Building the Kantorovich potential of four electrons on 7 sites of a Lieb lattice

A finite lattice model has four electrons, at most two per site. The sites are A (1,0), B (1,1), C (0,2), D (1,2), E (2,2), F (3,2), G (1,3):

    A
    B
  C D E F
    G

The gate-screened pair energy 200(1/r − 1/√(r² + 16)) is rounded to w = 151, 94, 55, 46, 30, 27 at squared distances r² = 1, 2, 4, 5, 8, 9. A pair on one site has w = 230. The mean occupations are ρ = A 1.55, B 0.75, C 0.4, D 0.4, E 0.35, F 0.3, G 0.25. A plan is a mixture of configurations (lists of occupied sites) with these means, and V is the least mean repulsion of any plan. No quantum state with these occupations has less.

The pair energies are
    A   B   C   D   E   F   G
A 230 151  46  55  46  30  27
B     230  94 151  94  46  55
C         230 151  55  27  94
D             230 151  55 151
E                 230 151  94
F                     230  46
G                         230

Given any potential u on the sites, call a configuration's repulsion minus its sum of u its net energy. If c is the lowest of the 161 net energies, averaging gives V ≥ c + Σ u_i ρ_i. Start from the Fermi–Amaldi potential, 3/4 of Σ_j w_ij ρ_j, rounded: u = A 407, B 424, C 259, D 344, E 280, F 185, G 214. The lowest is AADF, with c = 455 − 407 − 407 − 344 − 185 = −888, so V ≥ −888 + 1397.05 = 509.05.

If every lowest configuration has at most k electrons in a set S, but ρ(S) > k, raising u on S by δ gains δ(ρ(S) − k), until a fuller configuration ties. Each step scans many sets for an S with a large gain. It lists the configurations that are lowest, then one that ties with them soonest and its present net energy. A site written twice counts double, and is raised by 2δ.
1. S = AB has ρ = 2.3 but gets 2 from AADF. AABG has 3 there, at 641 − 407 − 407 − 424 − 214 = −811, so δ = 77. Now u = (484, 501, 259, 344, 280, 185, 214), c = −1042, V ≥ 532.15.
2. S = CDG has ρ = 1.05 but gets 1 from AABG, AADF. ABCG has 2 there, at 467 − 484 − 501 − 259 − 214 = −991, so δ = 51. Now u = (484, 501, 310, 395, 280, 185, 265), c = −1093, V ≥ 534.7.
3. S = BDE has ρ = 1.5 but gets 1 from AABG, AADF, ABCG. ABCE has 2 there, at 486 − 484 − 501 − 310 − 280 = −1089, so δ = 4. Now u = (484, 505, 310, 399, 284, 185, 265), c = −1097, V ≥ 536.7.
4. S = BD has ρ = 1.15 but gets 1 from AABG, AADF, ABCE, ABCG. ABBG has 2 there, at 669 − 484 − 505 − 505 − 265 = −1090, so δ = 7. Now u = (484, 512, 310, 406, 284, 185, 265), c = −1104, V ≥ 537.75.
5. S = ABCD has ρ = 3.1 but gets 3 from AABG, AADF, ABBG, ABCE, ABCG. AACD has 4 there, at 583 − 484 − 484 − 310 − 406 = −1101, so δ = 3. Now u = (487, 515, 313, 409, 284, 185, 265), c = −1113, V ≥ 538.05.
6. S = ABDE has ρ = 3.05 but gets at most 3 from AABG, AACD, AADF, ABBG, ABCE, ABCG. AADD has 4 there, at 680 − 487 − 487 − 409 − 409 = −1112, so δ = 1. Now u = (488, 516, 313, 410, 285, 185, 265), c = −1116, V ≥ 538.1.
7. S = AABBCDEF has ρ = 6.05 but gets 6 from AABG, AACD, AADD, AADF, ABBG, ABCE. AABD has 7 there, at 793 − 488 − 488 − 516 − 410 = −1109, so δ = 7. Now u = (502, 530, 320, 417, 292, 192, 265), c = −1158, V ≥ 538.45.

The lowest configurations can now be mixed into ρ, and such a plan attains the bound:
probability | configuration | repulsion | sum of u
0.35 | ABCE | 151 + 46 + 46 + 94 + 94 + 55 = 486 | 1644
0.3 | AADF | 230 + 55 + 30 + 55 + 30 + 55 = 455 | 1613
0.15 | AABG | 230 + 151 + 27 + 151 + 27 + 55 = 641 | 1799
0.1 | ABBG | 151 + 151 + 27 + 230 + 55 + 55 = 669 | 1827
0.05 | AABD | 230 + 151 + 55 + 151 + 55 + 151 = 793 | 1951
0.05 | AACD | 230 + 46 + 55 + 46 + 55 + 151 = 583 | 1741
Hence V = 0.35·486 + 0.3·455 + 0.15·641 + 0.1·669 + 0.05·793 + 0.05·583 = 538.45, which is 392.18 below the mean field, ½Σ_ij w_ij ρ_i ρ_j ≈ 930.63. Relative to that 392.18, the gap was 7.5% initially, 0.96% after step 2, 0.18% after step 4 and 0.089% after step 6.

A state with this density exceeds V by its mean net energy above c. The next configurations are ABDF (5 above), ABCF (8 above), ABCG (8 above), AACE (11 above), AADG (17 above) and AABC (22 above). So any state with this density, quantum or classical, whose repulsion is at most 538.95 has at least 90% of its probability on the seven lowest ones.